Frustrating spins 3/2 on a centred octahedron

All 7 sites have spin s = 3/2. H = Σ J Sᵢ·Sⱼ over 18 bonds:
J = 4 on 1–3, 1–5, 2–3, 2–5, 3–4, 3–6, 4–5, 5–6
J = 3 on 1–7, 2–7, 4–7, 6–7
J = x on 1–2, 1–4, 2–6, 3–7, 4–6, 5–7
As x rises from 0, bound the first point x* at which the ground state's total spin changes.

Bounds are rounded outwards (lower ones down, upper ones up), and the intercepts and slopes of the states' lines are rounded up. Percentages come from the printed bounds.

Write H = A + xB. For x ≤ 0, Lieb–Mattis applies to the sublattices {1,2,4,6} and {3,5,7}, of spins 4×3/2 = 6 and 3×3/2 = 9/2, so S = 3/2. Let E be the lowest energy with S = 3/2, and F that of the other 10 sectors. Certified diagonalization (0.2 s) gives, at x = 0:
S | multiplets | energy ≥ | slope ⟨B⟩ ≤
1/2 | 210 | −99.001 | 7.501
3/2 | 364 | −115.501 | 13.501
5/2 | 426 | −106.603 | 13.418
7/2 | 400 | −94.098 | 13.318
9/2 | 315 | −77.936 | 13.219
The 6 sectors left out have energy ≥ −58.056.

Split B into solvable pieces, with S(…) summing spins:
  S(1,6)·S(2,4) ≥ −3×(3 + 1) = −12
  S₇·S(3,5) ≥ −(3/2)×(3 + 1) = −6
So B ≥ −12 − 6 = −18. By Weyl, F ≥ −106.603 − 18x while E's state at x = 0 gives E ≤ −115.499 + 13.501x, so x* ≥ 8.896/31.501 ≥ 0.282.

E and F are concave, so they lie above their chords and below their states' lines ⟨A⟩ + x⟨B⟩. The spin holds while one of E's lines is under F's chords, and has changed once one of F's lines is under E's chords. A coarse scan first finds the spin changed at x = 3, so start there.
x = 3: E ≥ −75.001 with line −115.499 + 13.501x, and F ≥ −76.501 (S = 1/2) with line −98.999 + 7.501x.
  −115.499 + 13.501x minus F's chord is −8.896 at 0 and 1.505 at 3, so x* ≥ 3×8.896/10.401 ≥ 2.56.
  −98.999 + 7.501x minus E's chord is 16.502 at 0 and −1.495 at 3, so x* ≤ 3×16.502/17.997 ≤ 2.7508.
x = 2.7: E ≥ −79.051 with line −115.499 + 13.501x, and F ≥ −78.751 (S = 1/2) with line −98.999 + 7.501x.
  [0, 2.7] is safe: at worst, at 2.7, −79.046 < −78.751.
  −115.499 + 13.501x minus F's chord is −0.2953 at 2.7 and 1.505 at 3, so x* ≥ 2.7 + 0.3×0.2953/1.8003 ≥ 2.7492.

So 2.7492 ≤ x* ≤ 2.7508. The width is 0.058% of the lower end, and Weyl's bound reached 10% of that end. To first order in x, S = 1/2 would cross at (−99.001 + 115.501)/(13.501 − 7.501) ≈ 2.75. Classical spins start to cant near 2.75. Further diagonalization finds a ground state with S = 1/2 at x = 2.76, 3, 4.5, 6 and 9; S = 3/2 at x = 15 and 30.